Two-mode Dicke model of 50 qubits with a direct dipole coupling

N = 50 qubits with Pauli matrices X, Y, Z couple to two untruncated modes through q = a + a†, q′ = b + b† and y = ΣXᵢ/√N. In units of a's quantum,
H = a†a + 4b†b + 0.5ΣZᵢ + 0.2qy + 0.3q′y − 0.25y².
Enclose the ground energy E over all spin sectors, and ⟨q²⟩.

Bounds are rounded outwards (lower ones down, upper ones up), and product states' energies are rounded up. Gaps come from the printed numbers.

With |A|² = A†A, a†a = |a − a†|²/4 + q²/4 − 1/2, so the commuting coordinates x = (q, q′, y) have the potential xᵀKx/4, with K = [1, 0, 0.4; 0, 4, 0.6; 0.4, 0.6, −1]. The qubits' splitting is Δ = 1. If their total spin were an oscillator (Holstein–Primakoff), the squared frequencies would be the eigenvalues of diag(1, 4, 1)(K + diag(0, 0, 1)), so z³ − 17z² + 14.4z + 4 = 0 and z ≈ −0.220, 1.13, 16.1. A negative root means that ⟨X⟩ = 0 is unstable at large N, so there is no estimate. A product state with ⟨X⟩ = 0.582, and each mode in its best Gaussian state, gives E ≤ −25.7876. Ritz's method on 19065 permutation-symmetric states about ⟨X⟩ = 0 gives E ≤ −25.8749, a gain of C ≈ 0.0873.

From below, subtract |A|²/4 for one operator A on each mode and each qubit, as if the ground state were a Gaussian in x.
For a: A = (a − a†) + 0.96q − 0.006q′ + 0.371y. Its commutator leaves (0.96 − 1)/2 = −0.02.
For b: A = 2(b − b†) − 0.012q + 1.996q′ + 0.292y. Its commutator leaves (3.992 − 4)/2 = −0.004.
For a qubit: A = −icY + 1.12(X − y/√50) + (0.279q + 0.109q′ + 0.168y)/√50. Its own X has the weight 1.12 + (0.168 − 1.12)/50 = 1.10096, so c = 1/1.10096 ≈ 0.908298 makes the commutator supply 0.5Z. In the sum over the group, Σ(X − y/√N)² = N − y² and its cross terms cancel, so the group costs 50(c² + 1.12²)/4 ≤ 25.9926.
Let W's rows be the linear forms in x that end each A. What is left of K is
K + diag(0, 0, 1.12²) − WᵀW = [0.000415, −0.000699, 0.000472; −0.000699, 0.004067, 0.001082; 0.000472, 0.001082, 0.003271].
That is positive semidefinite, with the nonzero pivots 4.2e-4, 0.0029, 0.0015, so E ≥ −0.02 − 0.004 − 25.9926 = −26.0166.

With more digits, and with parts of W left out:
restriction | lower bound | gap/C | time
no x in the modes' A (adiabatic) | −28.350 | 28 | 20 ms
W diagonal | −27.461 | 18 | 20 ms
no q or q′ in the qubits' A | −26.029 | 1.8 | 20 ms
no y in the modes' A | −26.612 | 8.4 | 20 ms
no restriction | −26.0041 | 1.5 | 20 ms

Re-optimized squares give H + 0.05q² ≥ −25.8524 and H − 0.05q² ≥ −26.2302. Subtracting E ≤ −25.8749 and dividing shows 0.45 ≤ ⟨q²⟩ ≤ 7.106 in the ground state, where a's vacuum has 1.

With one thing changed, and C taken afresh in each row:
change | product state's ⟨X⟩ | its energy | oscillator estimate | E | gap/C
mode–qubit couplings × 0.25 | 0 | −25.250 | unstable | [−25.425, −25.413] | 0.074
× 0.5 | 0.283 | −25.271 | unstable | [−25.480, −25.455] | 0.14
× 0.75 | 0.451 | −25.412 | unstable | [−25.633, −25.564] | 0.45
× 1.5 | 0.761 | −27.634 | unstable | [−27.830, −27.685] | 2.8
× 2 | 0.863 | −31.313 | unstable | [−31.482, −31.349] | 3.7
each N × 4 | 0.596 | −102.660 | unstable | [−102.878, −102.731] | 2.1
each N × 20 | 0.599 | −512.660 | unstable | [−512.878, −512.728] | 2.2